Bosons with attraction between neighbours on the rock-salt lattice at filling 1

Each site of the infinite rock-salt lattice (simple cubic, with A and B sites alternating) holds any number of bosons, n = b†b. An A site (1/2 of all) has 6 neighbours, and a B site has 6 neighbours.
H = −Σ_⟨ij⟩ K_ij − Σ_⟨ij⟩ n_i n_j + Σ u_i, with K_ij = b_i†b_j + h.c. and u = 8n(n − 1), to which B sites add 16n.
Bound e, the lowest energy per site at mean density ⟨n⟩ = 1.

Bounds and percentage ranges are rounded outwards (lower ends down, upper ends up). Gaps and other percentages come from the printed numbers.

Anderson's bound writes H as a sum of overlapping cluster Hamiltonians h, each at least its lowest level. A chemical potential handles the density: replacing u by v = u − 5n shifts e by −5. Each h conserves N = Σ n, so small N can be diagonalized (levels at or near the minimum are rounded down, to certified floors). For the tail of large N, h is bounded by a sum of one-site floors, since ±K_ij ≤ n_i + n_j, and 2n_i n_j ≤ n_i² + n_j².
A bond, from A to B, has h = −K₁₂ − n₁n₂ + (1/6)v₁ + (1/6)v₂. On |0, 2⟩, |1, 1⟩, |2, 0⟩ it is [19/3, −√2, 0; −√2, 0, −√2; 0, −√2, 1]. For N = 0…4 the lowest levels are 0, −1.167, −1.1825, −0.665, 0.78. For whole n the floor is (5/6)n² − (19/6)n ≥ 2n − 8 on A and (5/6)n² − 0.5n ≥ 2n − 5/3 on B, so h ≥ 2N − 29/3, which is at least 0.3333 from N = 5 on. So e ≥ 5 + 3 × (−1.1825) ≥ 1.452.

For the star of bonds around an A site, let h be 0.84u − 6.09n at the centre, plus the mean of 0.79u − 5.59n − 4.86K − 4.62n n_centre over its 6 neighbours. For N = 0…8 the lowest levels are 0, −6.597, −7.381, −7.923, −8.278, −8.4588, −8.455, −8.237, −7.754, and none is below −6.975 from there to N = 14. For whole n the floor is 4.41n² − 17.67n ≥ 2n − 21.7 on the centre and (401/600)n² − (413/600)n ≥ 2n − 811/300 on each of 6 tips, so h ≥ 2N − 37.92, which is at least −7.92 from N = 15 on.
For the star of bonds around a B site, let h be 0.21u − 1.31n at the centre, plus the mean of 0.16u − 0.81n − 1.14K − 1.38n n_centre over its 6 neighbours. For N = 0…12 the lowest levels are 0, −0.23, −0.454, −0.668, −0.87, −1.051, −1.2, −1.294, −1.343, −1.3544, −1.33, −1.269, −1.168, and none is below −1.020 from there to N = 30. For whole n the floor is 0.99n² − 0.77n ≥ 0.4n − 0.18 on the centre and (59/600)n² − (323/600)n ≥ 0.4n − 67/30 on each of 6 tips, so h ≥ 0.4N − 13.58, which is at least −1.18 from N = 31 on.
The stars add up to H with u replaced by u − 6.9n, so e ≥ 6.9 + 1/2 × (−8.4588) + 1/2 × (−1.3544) ≥ 1.993.

Trial states bound e from above. The best Gutzwiller product of one-site states that was found has probabilities P(0), P(1), … ≈ 0.043, 0.612, 0.324, 0.021, <0.001, … with |⟨b⟩| = 0.94 on A, and 0.394, 0.539, 0.065, 0.002, <0.001, … with |⟨b⟩| = 0.75 on B. From its unrounded amplitudes, on-site energy 9.0925, neighbours' interaction −2.6846 and hopping −4.2098 give e ≤ 2.199. Products of clusters of 2 sites, holding 1/6 of the bonds, give 2.192. Those of 4 sites, holding 1/3 of the bonds, give 2.185.

In the table, a cluster's bonds first have equal weights within a class, each with its share of its ends. Then each u, n, K_ij and n_i n_j gets its own weight. The chemical potential is optimized for every entry. Sectors up to the listed N are certified one by one, on symmetric states, which hold the lowest level by Perron–Frobenius. Gaps from the reweighted bounds to 2.185 are relative to T = 4.22, the size of the hopping energy in the cluster product.
clusters | sites | N ≤ | states in the largest sector | e ≥ (equal) | e ≥ (reweighted) | gap | seconds
bonds | 2 | 24 | 25 | 1.452 | 1.452 | 17% | 0.09
4-rings | 4 | 10 | 91 | 1.809 | 1.809 | 8.9% | 0.07
two 4-rings on one bond | 6, 6 | 15 | 7872 | 1.916 | 1.928 | 6.1% | 10
stars | 7, 7 | 27 | 5353 | 1.991 | 1.996 | 4.5% | 11

Once averaged over the lattice's symmetries, a state has the same ⟨n⟩, ⟨u⟩ and ⟨K⟩ throughout each class, and reweighting exploits that. The optimum of the equally weighted stars has these uncertified averages:
part | averages | its best share of the class's u or K
α: 1 A site of degree 6 | ⟨n⟩ = 1.28, ⟨u⟩ = 5.41 | 0.84
β: 6 B sites of degree 1 | ⟨n⟩ = 0.62, ⟨u⟩ = 10.62 | 0.79
6 bonds α–β | ⟨K⟩ = 1.38 | 0.81
γ: 1 B site of degree 6 | ⟨n⟩ = 0.72, ⟨u⟩ = 12.77 | 0.21
δ: 6 A sites of degree 1 | ⟨n⟩ = 1.38, ⟨u⟩ = 6.77 | 0.16
6 bonds γ–δ | ⟨K⟩ = 1.54 | 0.19
After reweighting, ⟨u⟩ = 6.00 on A sites, ⟨u⟩ = 11.83 on B sites and ⟨K⟩ = 1.46 on bonds. Leaving the weights of n, of u or of the bonds unoptimized gives 1.994, 1.993 or 1.995. With all weights free, also making equivalent sites agree on every P(n) up to n = 4 gives 1.997. Thus 1.997 ≤ e ≤ 2.185, and the Gutzwiller bound is too high by 0.33% to 4.8% of T.

With the hopping scaled by s, using reweighted 4-rings:
s | e ≥ | Gutzwiller e ≤ | its largest |⟨b⟩|
1/4 | 4.649 | 4.718 | 0.65
1/2 | 3.874 | 4.066 | 0.80
3/4 | 2.899 | 3.200 | 0.89
5/4 | 0.644 | 1.105 | 0.98
3/2 | −0.575 | −0.056 | 1.00
2 | −3.129 | −2.523 | 1.03
As e is concave in s, the true hopping energy at s = 1 is at least (−3.129 − 2.185)/1 = −5.314 and at most (2.185 − 3.874)/0.5 = −3.378.